The magnetization curve of the spin-(½, ½, 5/2, ½, ½) Heisenberg chain of bow ties

Each cell n ∈ ℤ has spins aₙ, bₙ, cₙ, dₙ and fₙ of lengths ½, ½, 5/2, ½ and ½ (ħ = 1), and

H = H₀ − h Sᶻ_total, with H₀ = Σₙ [aₙ·cₙ + bₙ·cₙ + cₙ·dₙ + cₙ·fₙ + 1.5 (aₙ·bₙ + dₙ·fₙ) + dₙ·aₙ₊₁ + fₙ·bₙ₊₁].

Bound M, the ground state's Sᶻ per cell, for h ≥ 0.

Bounds on energies, M and h are rounded outwards (lower ones down, upper ones up). Widths come from the printed bounds.

Let e(h) be the ground-state energy per cell. At h = 3.6, the translates of

K = a₂·c₂ + b₂·c₂ + c₁·d₁ + c₁·f₁ + 1.5 a₂·b₂ + 1.5 d₁·f₁ + d₁·a₂ + f₁·b₂ − 3.6 aᶻ₂ − 3.6 bᶻ₂ − 1.8 cᶻ₁ − 1.8 cᶻ₂ − 3.6 dᶻ₁ − 3.6 fᶻ₁

add up to H. The lowest sectors of K begin at −11.149 for total Sᶻ = 3 (48 states), −11.750 for 4 (32), −12.039 for 5 (17) and −11.35 for 6 (6). So e(3.6) ≥ −12.039.

Below, L ≤ e comes in the same way from clusters of up to nine spins, with optimized weights. These are separate certificates, which are not printed, and L(3.6) = −11.799 improves on the bound from K. A matrix-product state with ⟨H₀⟩ ≤ ε and magnetization m (both rounded safely) gives e ≤ U = ε − hm, rounded up. Reversing all spins shows that M ≥ 0 for h > 0. A ground state at h is a trial state at h′, so (h′ − h)M ≤ U(h) − L(h′), and the best h′ on each side gives the last column. A cluster certificate proves M = 4.5 for h > 5.109.

h | ε | m | U | L | proved M
0 | −6.4958 | 0 | −6.4958 | −6.576 | within ±0.40
0.4 | −6.3741 | 0.5 | −6.5741 | −6.653 | 0 to 0.76
0.8 | −6.3741 | 0.5 | −6.7741 | −6.878 | 0.30 to 1.05
1.2 | −5.944 | 0.9359 | −7.067 | −7.191 | 0.51 to 1.47
1.6 | −5.4521 | 1.2874 | −7.5119 | −7.66 | 0.80 to 1.80
2 | −4.8914 | 1.6002 | −8.0918 | −8.236 | 1.12 to 2.14
2.4 | −4.0713 | 1.9722 | −8.8045 | −8.945 | 1.43 to 2.49
2.8 | −2.7319 | 2.5 | −9.7319 | −9.816 | 1.96 to 2.59
3.2 | −2.7319 | 2.5 | −10.7319 | −10.792 | 2.28 to 2.67
3.6 | −2.7319 | 2.5 | −11.7319 | −11.799 | 2.39 to 2.87
4 | −0.7989 | 3 | −12.7989 | −12.879 | 2.50 to 3.42
4.4 | 1.2501 | 3.5 | −14.1499 | −14.163 | 3.17 to 3.51
4.8 | 1.25001 | 3.5 | −15.54999 | −15.55001 | 3.46 to 4.01
5.2 | 6.25 | 4.5 | −17.15 | −17.15 | 4.5

The trial states stay at m ≈ 1/2 (1/9 of saturation) from h = 0.4 to 0.8, but with U − L up to 0.1039 there, M is held only loosely. The trial state at h = 0.4 has, averaged over n, ⟨aᶻₙ⟩ = −0.078, ⟨bᶻₙ⟩ = −0.078, ⟨cᶻₙ⟩ = 0.812, ⟨dᶻₙ⟩ = −0.078, ⟨fᶻₙ⟩ = −0.078, ⟨aₙ·cₙ⟩ = −1.691, ⟨bₙ·cₙ⟩ = −1.691, ⟨cₙ·dₙ⟩ = −1.691, ⟨cₙ·fₙ⟩ = −1.691, ⟨aₙ·bₙ⟩ = 0.240, ⟨dₙ·fₙ⟩ = 0.240, ⟨dₙ·aₙ₊₁⟩ = −0.166 and ⟨fₙ·bₙ₊₁⟩ = −0.166.

The trial states stay at m ≈ 5/2 (5/9 of saturation) from h = 2.8 to 3.6, but with U − L up to 0.0841 there, M is held only loosely. The trial state at h = 2.8 has, averaged over n, ⟨aᶻₙ⟩ = 0.025, ⟨bᶻₙ⟩ = 0.025, ⟨cᶻₙ⟩ = 2.400, ⟨dᶻₙ⟩ = 0.025, ⟨fᶻₙ⟩ = 0.025, ⟨aₙ·cₙ⟩ = −0.138, ⟨bₙ·cₙ⟩ = −0.138, ⟨cₙ·dₙ⟩ = −0.138, ⟨cₙ·fₙ⟩ = −0.138, ⟨aₙ·bₙ⟩ = −0.412, ⟨dₙ·fₙ⟩ = −0.412, ⟨dₙ·aₙ₊₁⟩ = −0.471 and ⟨fₙ·bₙ₊₁⟩ = −0.471.

The trial energy 1.25001 − 3.5h exceeds L(4.4) by at most 0.0131 and L(4.8) by at most 0.00002, so 3.5 − 0.0131/(h − 4.4) ≤ M ≤ 3.5 + 0.00002/(4.8 − h) in between. For 4.5 ≤ h ≤ 4.7, this keeps M within 3.36 to 3.51, where 7/2 is 7/9 of saturation. The trial state at h = 4.8 has, averaged over n, ⟨aᶻₙ⟩ = 0.250, ⟨bᶻₙ⟩ = 0.250, ⟨cᶻₙ⟩ = 2.500, ⟨dᶻₙ⟩ = 0.250, ⟨fᶻₙ⟩ = 0.250, ⟨aₙ·cₙ⟩ = 0.625, ⟨bₙ·cₙ⟩ = 0.625, ⟨cₙ·dₙ⟩ = 0.625, ⟨cₙ·fₙ⟩ = 0.625, ⟨aₙ·bₙ⟩ = −0.250, ⟨dₙ·fₙ⟩ = −0.250, ⟨dₙ·aₙ₊₁⟩ = −0.250 and ⟨fₙ·bₙ₊₁⟩ = −0.250.

At h = 3.2, the rows 2.8 and 3.6 give (−9.816 + 10.7319)/0.4 ≤ M ≤ (−10.7319 + 11.799)/0.4. That interval depends on the cluster (a run of sites in the order a₁, b₁, c₁, d₁, f₁, a₂, …) as follows.

best of up to three clusters of each length, by the sum of both L | L(2.8) | L(3.6) | M(3.2) | width, as a part of saturation | time
c₁…c₂ | −9.994 | −12.039 | 1.84 to 3.27 | 32% | 0.1 s
a₁…b₂ | −9.997 | −11.894 | 1.83 to 2.91 | 24% | 0.2 s
a₁…c₂ | −9.837 | −11.833 | 2.23 to 2.76 | 12% | 1 s
first table (up to 9 spins) | −9.816 | −11.799 | 2.28 to 2.67 | 8.7% | 2 s

The rounded table can't prove an exactly flat plateau, but it limits how wide one can be. A state of magnetization M has ⟨H₀⟩ ≥ L + hM for every row of the first table. To be a ground state it must lie at or below every trial energy, which is possible only between the fields listed here for chosen values of M.

M | ⟨H₀⟩ ≥ | lowest h | highest h
1/2 | −6.453 | (−6.453 + 6.4958)/0.5 ≥ 0.08 | (−5.944 + 6.453)/(0.9359 − 0.5) ≤ 1.17
3/2 | −5.236 | (−5.236 + 5.944)/(1.5 − 0.9359) ≥ 1.25 | (−4.0713 + 5.236)/(1.9722 − 1.5) ≤ 2.47
5/2 | −2.792 | (−2.792 + 4.0713)/(2.5 − 1.9722) ≥ 2.42 | (−0.7989 + 2.792)/(3 − 2.5) ≤ 3.99
7/2 | 1.24999 | (1.24999 + 0.7989)/(3.5 − 3) ≥ 4.09 | (6.25 − 1.24999)/(4.5 − 3.5) ≤ 5.01